The Lipkin–Meshkov–Glick model with 40 fermions: bounds from sums of squares

40 fermions occupy two 40-fold levels a distance 30 apart, in the multiplet of largest quasi-spin. They have the pair-scattering term −(S₊² + S₋²)/2 and an exchange term 2 (S_x² + S_y²). On the 41 states of S = 20, with [S_x, S_y] = iS_z,
H = S_x² + 3 S_y² + 30 S_z.
Bound the lowest eigenvalue E.

Bounds are rounded outwards (lower ones down, upper ones up). Gaps and percentages come from the printed numbers, unless stated otherwise.

A coherent state along the unit vector n has ⟨S_x²⟩ = 390 n_x² + 10, so ⟨H⟩ = 390 n_x² + 1170 n_y² + 600 n_z + 40. At n = (0, 0, −1), E ≤ −560.00. At the unrounded minimum the curvatures of ⟨H⟩/S are 69.00 and 147.0, so harmonic fluctuations would lower its −560.000 by (√147.0 − √69.00)²/4, to −563.644 (uncertified). With m the projection on the unrounded best n, the states m = 19 and 18 lie 108 and 212 above m = 20, and |⟨20|H|18⟩| ≈ 27.9. Mixing m ≥ 18 gives E ≤ −563.617, m ≥ 16 gives E ≤ −563.794 and m ≥ 12 gives E ≤ −563.802.

Berezin–Lieb. H is an integral over coherent-state projectors, which resolve the identity, of a function found by S_x → 21 n_x and S_x² → 21·21.5 n_x² − 10.5. So E is at least that function's minimum on the sphere. The function is 451.5 n_x² + 1354.5 n_y² + 630 n_z − 42. Adding 316.05 (n² − 1) and completing squares, E ≥ −42 − 316.05 − 315²/316.05 ≥ −672.01.

Real squares. Adding 0.73 times the Casimir S_x² + S_y² + S_z² = 420 gives H + 306.6 = 1.73 S_x² + 3.73 S_y² + 0.73 S_z² + 30 S_z. Completing each square, E ≥ −306.6 − 15²/0.73 ≥ −614.82. Equality would need the sharp values S_x = 0, S_y = 0 and S_z ≈ −20.5, against ΔS_x ΔS_y ≥ |⟨S_z⟩|/2 ≈ 10.25.

Complex squares are positive too, and bring in the commutators:
A = 1.688 S_x − 2.495 iS_y, A†A = 2.849344 S_x² + 6.225025 S_y² + 4.21156 S_z,
B = 0.688 S_z + 13.7525, B†B = 0.473344 S_z² + 18.92344 S_z + 189.13125625.
With 0.688 times the Casimir,
H + 288.96 = 1.688 S_x² + 3.688 S_y² + 0.688 S_z² + 30 S_z = A†A/1.688 + B†B/0.688 + r S_y² − 13.7525²/0.688,
where r = 3.688 − 2.495²/1.688 ≈ 0.00019 > 0. So E ≥ −288.96 − 13.7525²/0.688 ≥ −563.861.

Diagonalization gives E ≤ −563.80246, which is about 3.80 below the best coherent state's −560.000. Gaps are shares of that 3.80. The ground state's unrounded moments give ⟨A†A/1.688⟩ ≈ 0.00099, ⟨B†B/0.688⟩ ≈ 0.055 and ⟨r S_y²⟩ ≈ 0.0013. The harmonic estimate is too high by 4.2%. The best sums of squares of polynomials of degree d in the spin give these bounds, beside the (uncertified) moments of their dual solutions. Each row has its own certificate, which isn't printed, so d = 1 can beat the rounded squares above.
d | operators | E ≥ | gap | ⟨S_x²⟩ | ⟨S_y²⟩ | ⟨S_z²⟩ | ⟨S_z⟩ | time
1 | 4 | −563.85832 | 1.5% | 14.75 | 6.75 | 398.50 | −19.96 | 20 ms
2 | 9 | −563.80247 | 0.00026% | 14.66 | 6.79 | 398.54 | −19.96 | 60 ms
exact | – | −563.80247 | – | 14.66 | 6.79 | 398.54 | −19.96 | –

For other spins, with the linear terms multiplied by S/20, the energy, that scale and each method's gap are below. The row S = 20 uses the figures above, and the others unrounded ones.
S | E ≤ | scale | Berezin–Lieb | real squares | d = 1 | d = 2
5 | −28.48 | 0.983 | 2902% | 1282% | 5.2% | ≤0.01%
10 | −131.92 | 1.92 | 2867% | 1322% | 2.8% | ≤0.01%
20 | −563.80 | 3.80 | 2848% | 1343% | 1.5% | 0.00026%
40 | −2327.56 | 7.57 | 2834% | 1351% | 0.75% | ≤0.01%
80 | −9455.09 | 15.1 | 2829% | 1356% | 0.38% | ≤0.01%